Is there a gap in a qutrit chain with the moves 01 ↔ 10 and 11 ↔ 20?

Each site of an infinite chain has the states |0⟩, |1⟩, |2⟩, and H = Σhᵢ, where hᵢ acts on 2 consecutive sites as P₁ + P₂ + (1/2)P₃, with orthogonal projectors on
P₁: |01⟩ − 2|10⟩
P₂: |11⟩ − |20⟩
P₃: the span of |02⟩, |12⟩, |22⟩
Bound Δ, the infimum of the positive spectrum over all finite defects and domain walls between zero-energy states.

All bounds are rounded outwards (lower ones down, upper ones up). The percentage width comes from the printed bounds, as does the percentage after “at least”, which is rounded down.

The moves conserve the count N(1) + 2N(2). Up to period 3, the repeating pattern on which no term acts is 0.

Upper bounds. H maps a finite defect in such patterns only to other shapes and positions of it, and any positive level among these is at least Δ (z is the Bloch phase per step, tried at ±1). A search of hundreds of defects for low levels gave this example:
- …000 1 000… only hops, in steps of 1. On it 5H = 5 − 2z − 2z⁻¹. At z = 1 this is 1/5.

On 3 sites, h₁+h₂ splits the strings on which it acts into connected classes:
001 010 100: [[1,−2,0], [−2,5,−2], [0,−2,4]]/5, eigenvalues 0, 3/5, 7/5
002 (and 4 more with this spectrum): 1/2
011 020 101 110 200: [[7,−5,−4,0,0], [−5,10,0,0,0], [−4,0,10,−4,0], [0,0,−4,13,−5], [0,0,0,−5,5]]/10, characteristic polynomial 100x⁵ − 450x⁴ + 709x³ − 460x² + 111x − 8, eigenvalues 0.126, 0.279, 0.902, 1.41, …
012 102 (and 1 more with this spectrum): [[7,−4], [−4,13]]/10, eigenvalues 1/2, 3/2
022 (and 2 more with this spectrum): 1
111 120 201 210: [[10,−5,−5,0], [−5,10,0,0], [−5,0,7,−4], [0,0,−4,8]]/10, characteristic polynomial 40x⁴ − 140x³ + 156x² − 59x + 4, eigenvalues 0.0858, 0.626, 1.11, 1.68
211 220: [[1,−1], [−1,2]]/2, characteristic polynomial 4x² − 6x + 1, eigenvalues (3 − √5)/4, (3 + √5)/4

A short certificate, checked exactly, is M = 0.35{h₁,h₂} + 0.65{h₂,h₃} + {h₁,h₃} + ΣᵢΣ_P aᵢ(P) g(P) Pᵢ ≥ 0, where h = Σg(P) P:
projector | g | a₁, a₂, a₃ | g − Σa
P₁ | 1 | 0.14, 0.5, 0.2 | 0.16
P₂ | 1 | 0.24, −0.1, 0.7 | 0.16
P₃ | 1/2 | 0.08, 0.25, 0.01 | 0.16
The anticommutators have total weight 1 at each distance up to 2, as in H², and farther terms commute and have products ≥ 0. So the translates of M add up to at most H² − 0.16H, and Δ ≥ 0.16.

Lower bounds. Let εₘ be the least nonzero level of m consecutive terms with open ends. Terms more than 1 apart commute, so their products are ≥ 0, and ‖h‖ ≤ 1. Squaring the block and adding its translates, as Knabe did, then gives Δ ≥ (mεₘ − 1)/(m − 1), which no length below makes positive. Gosset and Mozgunov's weights j(m + 1 − j) on the terms give (28/27)(ε₆ − 3/28) at m = 6. More flexibly, a semidefinite program makes Σᵢⱼhᵢhⱼ/(m − |i − j|) − γΣhᵢ/m + Y⊗1 − 1⊗Y ≥ 0 on the block, where Y acts on the excited states of m − 1 terms, within each class of strings that they connect. Over all translates Y cancels and only distant products are missing, so H² ≥ γH and Δ ≥ γ.
m | largest matrix | εₘ ≥ | in the class of | Gosset–Mozgunov | unknowns in Y | γ | seconds
2 | 5 | 0.0857 | 111 | none | 5 | fails (≈ −0.51) | 0.03
3 | 12 | 0.1429 | 0011 | none | 45 | 0.199999 | 0.2
4 | 30 | 0.1416 | 00011 | none | – | not run | 0.05
5 | 76 | 0.1401 | 000011 | none | – | not run | 0.1
6 | 196 | 0.1393 | 0000011 | 0.0333 | – | not run | 0.4

What mattered at m = 3. Each version of that inequality is limited by a worst block state (uncertified), whose products at distance 0, 1, … add up to about the best γ, in units of its energy. With Y = 0 it has 23, 55, 22% of its energy on successive terms, whereas Y forces equal shares.
version | % of its energy in the leading parts of h | products by distance | γ
Y = 0 | P₂: 34, P₁: 34, P₃: 32 | 0.841, −1.019, 0.014 | none
no products beyond distance 1 | P₁: 100 | 1.000, −0.800 | 0.199999
full | P₁: 100 | 1.000, −0.800, ≈0 | 0.199999

So 0.199999 ≤ Δ ≤ 1/5, a width of under 0.001% of the upper bound. The level ε₆ ≤ 0.1394, with <1, 1, 2, 10, 61, 26% of its energy on successive terms, lies at least 30% below Δ: the ends put it inside the bulk gap.